Anticommutation bounds for the XYZ model on a doubly bridged pair of tetrahedra

With Pauli matrices X, Y, Z on 8 sites, H is the sum of
XᵢXⱼ + 2YᵢYⱼ + 3ZᵢZⱼ on i–j = 1–2, 1–3, 1–4, 2–3, 2–4, 3–4, 3–6, 4–5, 5–6, 5–7, 5–8, 6–7, 6–8, 7–8
Bound its lowest eigenvalue E₀.

Bounds, including those on the stars' eigenvalues, are rounded outwards (lower ones down, upper ones up). Percentages come from the printed bounds.

The 42 terms alone give E₀ ≥ −14×1 − 14×2 − 14×3 = −84. If strings P anticommute in pairs, (Σ cP)² = Σ c². Split H into such groups, and add up their minima:
  X₁X₂ + 2Y₁Y₃ + 3Z₂Z₃ ≥ −√14
  2Y₁Y₂ + X₁X₃ + 3Z₁Z₄ ≥ −√14
  3Z₁Z₂ + 2Y₁Y₄ + X₂X₄ ≥ −√14
  3Z₁Z₃ + 2Y₃Y₄ + X₃X₆ ≥ −√14
  X₁X₄ + 3Z₂Z₄ + 2Y₄Y₅ ≥ −√14
  X₂X₃ + 2Y₂Y₄ + 3Z₃Z₄ ≥ −√14
  2Y₂Y₃ + X₃X₄ + 3Z₃Z₆ ≥ −√14
  2Y₃Y₆ + 3Z₅Z₆ + X₆X₇ ≥ −√14
  X₄X₅ + 3Z₅Z₇ + 2Y₅Y₈ ≥ −√14
  3Z₄Z₅ + X₅X₆ + 2Y₅Y₇ ≥ −√14
  2Y₅Y₆ + X₅X₇ + 3Z₅Z₈ ≥ −√14
  X₅X₈ + 2Y₆Y₈ + 3Z₇Z₈ ≥ −√14
  2Y₆Y₇ + 3Z₆Z₈ + X₇X₈ ≥ −√14
  3Z₆Z₇ + X₆X₈ + 2Y₇Y₈ ≥ −√14
So E₀ ≥ −14×√14 ≥ −52.384.

Or split H into stars, each with half of each of one site's bonds. Their lowest eigenvalues are at least −5.606 for {1,2,7,8} and −6.947 for {3,4,5,6}, so E₀ ≥ −50.212.

From above, take a stabilizer state with X₁X₄ = Y₁Y₄ = X₂X₃ = Y₂Y₃ = X₅X₈ = Y₅Y₈ = X₆X₇ = Y₆Y₇ = −1. Then Z₁Z₄ = −X₁X₄·Y₁Y₄ = −1, Z₂Z₃ = −X₂X₃·Y₂Y₃ = −1, Z₅Z₈ = −X₅X₈·Y₅Y₈ = −1 and Z₆Z₇ = −X₆X₇·Y₆Y₇ = −1. The other 30 terms average 0, as each anticommutes with one of these (X₁X₂ with Y₁Y₄, Y₁Y₂ with X₁X₄, Z₁Z₂ with X₁X₄, X₁X₃ with Y₁Y₄, Y₁Y₃ with X₁X₄, Z₁Z₃ with X₁X₄, X₂X₄ with Y₁Y₄, Y₂Y₄ with X₁X₄, …). So E₀ ≤ −4×3 − 4×2 − 4×1 = −24.

Diagonalization certifies −28.45237 ≤ E₀ ≤ −28.45236. Relative to that upper bound, the groups are 84% off, the stars 76% and the stabilizer state 16%. A moment bound minimizes ⟨H⟩ requiring only ⟨O†O⟩ ≥ 0, for O in the span of 1 and:
  the 24 single Paulis (21 moments after symmetry): E₀ ≥ −36.001, 27% off
  the 42 terms, knowing only which anticommute (Lovász): E₀ ≥ −52.384, 84% off
  the terms, with their true products (102 moments): E₀ ≥ −28.4524, <0.001% off
  + all strings on a site or bond (168 moments, 0.1 s): E₀ ≥ −28.4524, <0.001% off
  + products of touching terms (312 moments, 0.9 s): E₀ ≥ −28.4524, <0.001% off
  + products of any two terms (810 moments, 100 s): E₀ ≥ −28.4524, <0.001% off

Uncertified means of each type of term:
term | Lovász | last relaxation | a ground state
XX | −0.267 | −0.300 | −0.300
YY | −0.535 | −0.317 | −0.317
ZZ | −0.802 | −0.366 | −0.366